Weighted clusters for the spin-1 Heisenberg model on a modulated square lattice, J = (1, 1, −0.3, −0.5)

Spins 1 sit on an infinite square lattice with a periodic pattern of couplings. Its 2D cell has four sites (A1, A2, B, C), and B(1,1) is B shifted by (1,1) cells. Each cell's eight bonds form four symmetry classes:
class 1, J₁ = 1: A1–B(1,1), A2–B (making three-site paths)
class 2, J₂ = 1: A1–A2, A1–A2(1,0) (making chains)
class 3, J₃ = −0.3: B–C, B–C(−1,0) (making chains)
class 4, J₄ = −0.5: A1–C, A2–C(0,1) (making three-site paths)
H = Σ J Sᵢ·Sⱼ counts each bond once, with ħ = 1. Bound the ground-state energy per site, e.

Bounds are rounded outwards (lower ones down, upper ones up). Gaps and percentages come from the printed numbers.

Let c₁, c₂, c₃, c₄ be the means of ⟨S·S⟩ over each class. Then e = 0.5 c₁ + 0.5 c₂ − 0.15 c₃ − 0.25 c₄. Adding angular momenta shows −c₃ ≥ −1 on a bond, −c₄ ≥ −1 on a bond, 2c₁ ≥ −3 on a two-arm star (B, A2, A1(−1,−1)) and c₁ + 2c₂ ≥ −4 on a three-arm star (A1, A2, A2(1,0), B(1,1)). Multiplying by 0.15, 0.25, 0.125 and 0.25 and summing gives e ≥ −1.7750.

Any state bounds e from above. These repeat a unit along the given cell vectors, perhaps with commuting or disjoint gates on top, so that interval arithmetic can evaluate them on the infinite lattice.
optimized unit | repeated by | e ≤
eight unentangled spins | (1,2) (1,0) | −1.4 + 10⁻⁶
eight spins with 16 commuting gates exp(−iθSᶻSᶻ), one a bond, in local axes | (1,2) (1,0) | −1.5667
two 10-site and four 1-site clusters | (3,0) (1,2) | −1.5416
one 10-site, one 5-site and one 1-site cluster joined by five 3-site gates | (2,0) (1,2) | −1.5884

For Anderson's cluster bound, spread one cell's total couplings, 2 for c₁, 2 for c₂, −0.6 for c₃ and −1 for c₄, over the matching terms in a cluster, to make an operator W. Averaged over its symmetry copies, ⟨W⟩ = 4e in the ground state, so e ≥ λ/4 for its lowest eigenvalue λ. The weights can be tuned, and other terms added with weights that cancel over equivalent places, since neither changes that average. These are five of 33 clusters tried with tuned weights, each the best trade-off of bound and simplicity in its size range, except IV, picked as a weaker contrast:
I, a square with one of its eight neighbours: A1, A2, B, C, A1(−1,0)
II, a square with two of its eight neighbours: A1, A2, B, C, A1(−1,−1), A1(−1,0)
III, a class-3 bond with four of its six neighbours and two further sites: B, C, A1, A2(0,−1), A2, A1(−1,−1), A1(−1,0), A2(−1,−1)
IV, a class-2 bond with its six neighbours: A1, A2, B, B(1,1), C, C(0,1), A1(−1,0), A2(1,0)
V, a class-3 bond with its six neighbours and two further sites: B, C, B(1,0), C(−1,0), A1, A2(0,−1), A2, A1(−1,−1), A1(−1,0), A2(−1,−1)

The table has certified lower bounds on e, with the number of free weights in brackets. The gap is from a row's best bound to the best trial state's energy, relative to that energy's magnitude, 1.5884.
cluster | sites | bonds by class | equal weights | tuned weights | added pair terms | added four-site terms | gap | seconds
I | 5 | 1+2+1+1 | −1.7367 | −1.7360 (1) | −1.7360 (4) | −1.7360 (5) | 9.3% | <0.1
II | 6 | 2+2+1+1 | −1.7418 | −1.7082 (2) | −1.6947 (10) | −1.6947 (17) | 6.7% | 0.2
III | 8 | 2+4+1+2 | −1.6782 | −1.6776 (1) | −1.6776 (8) | −1.6776 (32) | 5.6% | 0.9
IV | 8 | 2+3+2+2 | −1.7310 | −1.7110 (1) | −1.6964 (6) | −1.6963 (12) | 6.8% | 0.9
V | 10 | 2+4+3+4 | −1.6777 | −1.6710 (4) | −1.6650 (20) | not run | 4.8% | 33
On V, tuned weights close 7.5% of the gap from −1.6777 and added pair terms 6.7%.

Number the sites of III from 1 to 8. Each row's terms share its weight evenly.
for | terms | equal weight | mean in a ground state of that W | tuned weight
c₁ | 1–5, 1–6 | 2 | −1.339 | 2
c₂ | 3–5, 4–6 | 1 | −1.225 | 1.07
c₂ | 5–7, 6–8 | 1 | −1.291 | 0.93
c₃ | 1–2 | −0.6 | 0.898 | −0.6
c₄ | 2–3, 2–4 | −1 | 0.981 | −1
Equal weights let c₂ be −1.291 on 5–7 but −1.225 on the equivalent 3–5. Tuning gives these two terms the weights 0.47 and 0.54, and both means become −1.256 in a mixture of the tuned W's lowest states. For total Sᶻ = 2, 3, 4, 5, 6, W's lowest levels are −6.7103, −6.7103, −6.7103, −5.1937, −3.3322, and no other sector goes below the least of them. With these rounded weights, interval Cholesky factorization proves W ≥ −6.7104, so e ≥ −1.6776.

The best lower bound is the table's entry for V with added pair terms, whose certificate isn't printed. So −1.6650 ≤ e ≤ −1.5884, which is 0.1884 to 0.2650 below the unentangled state's −1.4. Quantum Monte Carlo on 896 sites at temperature 1/20 gives an uncertified −1.5994 ± 0.0003, 86% of the way from the lower bound to the upper.
uncertified mean | optimum of cluster V | best trial state | difference × coefficient in e
c₁ | −1.3465 | −1.2689 | 0.0388
c₂ | −1.2327 | −1.1798 | 0.0265
c₃ | 0.8866 | 0.9231 | −0.0055
c₄ | 0.9696 | 0.9027 | 0.0167
The last column adds up to 0.0765, which differs from cluster V's gap of 0.0766 owing to rounding.

Retuning cluster III, without added terms, at other values of J₄ gives these bounds, beside its uncertified means:
J₄ | e ≥ | c₁ | c₂ | c₃ | c₄
−1.1 | −1.9721 | −1.35 | −1.24 | 0.91 | 0.98
−0.9 | −1.8737 | −1.35 | −1.24 | 0.91 | 0.98
−0.7 | −1.7756 | −1.34 | −1.25 | 0.90 | 0.98
−0.3 | −1.5800 | −1.34 | −1.26 | 0.89 | 0.97
−0.1 | −1.4829 | −1.33 | −1.27 | 0.89 | 0.97
0.3 | −1.4356 | −1.38 | −1.12 | −0.20 | −1.42
Used as a trial state at another J₄, the original ground state has energy e + (0.5 c₄)(J₄ + 0.5), which can't be below that row's bound. Since e ≤ −1.5884, J₄ = −0.1 gives c₄ ≥ (−1.4829 + 1.5884)/0.2 ≥ 0.527.